A one-dimensional cluster A₃BC with contact forces

The real line holds three bosons A of mass 1, one particle B of mass 2 and one particle C of mass 2. H = Σpᵢ²/2mᵢ + Σgᵢⱼδ(xᵢ − xⱼ) over ten pairs (ħ = 1), where g(AA) = −2, g(AB) = −4, g(AC) = −3 and g(BC) = −3. Is A₃BC stable, and where is the bottom E of its spectrum?

Decimal bounds, including those on the margin of stability, are rounded outwards (lower ones down, upper ones up). Percentages come from the printed bounds.

A pair of reduced mass μ has the cusp exp(−κ|x|), with κ = −μg: κ(AA) = 2 × 1/2 = 1, κ(AB) = 4 × 2/3 = 8/3, κ(AC) = 3 × 2/3 = 2 and κ(BC) = 3 × 1 = 3. So A₂ is bound at −½ × 1 × 2 = −1, AB is bound at −½ × 8/3 × 4 = −16/3, AC is bound at −½ × 2 × 3 = −3 and BC is bound at −½ × 3 × 3 = −9/2.

Hall–Post: the internal kinetic energy is the sum of the pairs' relative ones with weights (mᵢ + mⱼ)/7, and each weight divides that pair's energy. That gives E ≥ −3 × 1/(2/7) − 3 × (16/3)/(3/7) − 3 × 3/(3/7) − (9/2)/(4/7) = −1841/24 ≥ −76.7084.

Barta: E is at least the least Hψ/ψ of any positive ψ. The product ψ of the ten cusps cancels every δ, and decays in each gap at the rate a = Σκ of the pairs spanning it. With vᵢ = −∂ᵢ ln ψ/mᵢ, the ten orderings up to reflection have
ordering | a | v | Hψ/ψ = −Σ½mv² | probability, rounded to sum to 1
AAABC | 20/3, 34/3, 14, 9 | −20/3, −14/3, −8/3, 5/2, 9/2 | −379/6 | 0.0888
AAACB | 20/3, 34/3, 14, 11 | −20/3, −14/3, −8/3, 3/2, 11/2 | −415/6 | 0.0726
AABAC | 20/3, 34/3, 35/3, 9 | −20/3, −14/3, −1/6, 8/3, 9/2 | −1025/18 | 0.1066
AABCA | 20/3, 34/3, 35/3, 20/3 | −20/3, −14/3, −1/6, 5/2, 20/3 | −1109/18 | 0.1439
AACAB | 20/3, 34/3, 37/3, 11 | −20/3, −14/3, −1/2, 4/3, 11/2 | −129/2 | 0.0825
AACBA | 20/3, 34/3, 37/3, 20/3 | −20/3, −14/3, −1/2, 17/6, 20/3 | −1145/18 | 0.1361
ABAAC | 20/3, 37/3, 35/3, 9 | −20/3, −17/6, 2/3, 8/3, 9/2 | −977/18 | 0.0979
ABACA | 20/3, 37/3, 35/3, 20/3 | −20/3, −17/6, 2/3, 5/2, 20/3 | −1061/18 | 0.1322
ACAAB | 20/3, 35/3, 37/3, 11 | −20/3, −5/2, −2/3, 4/3, 11/2 | −359/6 | 0.0801
BAAAC | 11, 37/3, 35/3, 9 | −11/2, −4/3, 2/3, 8/3, 9/2 | −331/6 | 0.0593
The least value, in AAACB, proves E ≥ −415/6 ≥ −69.1667. The probabilities go as 1/Πa, and averaging with their unrounded values gives E ≤ −60.7158.

The v need not be a gradient. Squaring ∂ᵢ + mᵢvᵢ proves E ≥ −max Σ½mv² whenever the separation speeds of two neighbours, before and after their exchange, add up to at least −2g: 4 for AA, 8 for AB, 6 for AC and 6 for BC. The optimum rounds to this, with v reversed and negated in mirror images.
ordering | v | Σ½mv²
AAABC | −6.53, −4.53, −2.53, 2.2, 4.61 | 60.87345
AAACB | −6.38, −4.38, −2.38, 1.49, 5.08 | 60.8031
AABAC | −6.71, −4.71, −0.49, 2.78, 4.8 | 60.7484
AABCA | −6.63, −4.63, −0.23, 2.57, 6.55 | 60.80595
AACAB | −6.42, −4.42, −0.69, 1.44, 5.39 | 60.9414
AACBA | −6.48, −4.48, −0.54, 2.66, 6.71 | 60.90965
ABAAC | −6.88, −3.11, 0.67, 2.67, 4.88 | 60.9426
ABACA | −6.82, −2.92, 0.68, 2.74, 6.53 | 60.84185
ACAAB | −6.45, −2.81, −0.54, 1.46, 5.56 | 60.82255
BAAAC | −5.7, −1.47, 0.53, 2.53, 4.89 | 60.82345
In AABCA, for instance, AA has 2 × 2 = 4, AB has 4.4 + 3.6 = 8 with ABACA, BC has 2.8 + 3.2 = 6 with AACBA and CA has 3.98 + 2.02 = 6 with AABAC. Hence E ≥ −60.9426.

For an upper bound, let the rate in a gap depend freely on the two groups that it separates: a = 6.6 for A–A₂BC, 10.9 for B–A₃C, 9.4 for C–A₃B, 11.2 for A₂–ABC, 12.4 for AB–A₂C, 11.9 for AC–A₂B and 13.7 for BC–A₃.
ordering | probability | v | Σ½mv² | contacts Σga
AAABC | 0.0891 | −6.6, −4.6, −2.5, 2.15, 4.7 | 62.20 | −13.2 − 22.4 − 54.8 − 28.2 = −118.6
AAACB | 0.0768 | −6.6, −4.6, −2.5, 1.4, 5.45 | 67.15 | −13.2 − 22.4 − 41.1 − 32.7 = −109.4
AABAC | 0.1025 | −6.6, −4.6, −0.35, 2.5, 4.7 | 57.70 | −13.2 − 44.8 − 47.6 − 28.2 = −133.8
AABCA | 0.1460 | −6.6, −4.6, −0.35, 2.65, 6.6 | 61.29 | −13.2 − 44.8 − 35.7 − 19.8 = −113.5
AACAB | 0.0849 | −6.6, −4.6, −0.6, 1.5, 5.45 | 63.55 | −13.2 − 33.6 − 37.2 − 43.6 = −127.6
AACBA | 0.1402 | −6.6, −4.6, −0.6, 2.9, 6.6 | 62.91 | −13.2 − 33.6 − 37.2 − 26.4 = −110.4
ABAAC | 0.0926 | −6.6, −2.9, 0.5, 2.5, 4.7 | 55.53 | −26.4 − 49.6 − 23.8 − 28.2 = −128
ABACA | 0.1319 | −6.6, −2.9, 0.5, 2.65, 6.6 | 59.12 | −26.4 − 49.6 − 35.7 − 19.8 = −131.5
ACAAB | 0.0799 | −6.6, −2.65, −0.5, 1.5, 5.45 | 59.76 | −19.8 − 35.7 − 24.8 − 43.6 = −123.9
BAAAC | 0.0561 | −5.45, −1.5, 0.5, 2.5, 4.7 | 56.17 | −43.6 − 24.8 − 23.8 − 28.2 = −120.4
The unrounded entries give E ≤ −60.7779, and sums of 3, 8 and 24 such functions, with identical particles told apart and then symmetrized, give −60.7877, −60.8023 and −60.8091 (2.6 s).

Against E ≤ −60.8091, relative gaps are 26% for Hall–Post, 14% for Barta and 0.070% for the unrounded v, whose bound is −60.8517 (30 ms). Uncertified, the optimum's multipliers (and the trial state) give probability 0.146 (0.145) to AABCA, 0.142 (0.140) to AACBA and 0.130 (0.131) to ABACA, the trial state's three likeliest orderings, while ⟨δ⟩ is 3.18 (3.19) for AA, 4.31 (4.29) for AB, 3.95 (3.95) for AC and 5.10 (5.13) for BC.

The same bound on the fragments gives thresholds of at least −35.5304 for A + A₂BC, at least −28.4588 for C + A₃B, −19 for B + A₃C, at least −18.0666 for A₂ + ABC, at least −17.4876 for AC + A₂B, −43/3 for AB + A₂C and −17/2 for BC + A₃. So A₃BC is stable, by at least 25.2787, or about 42% of |E|.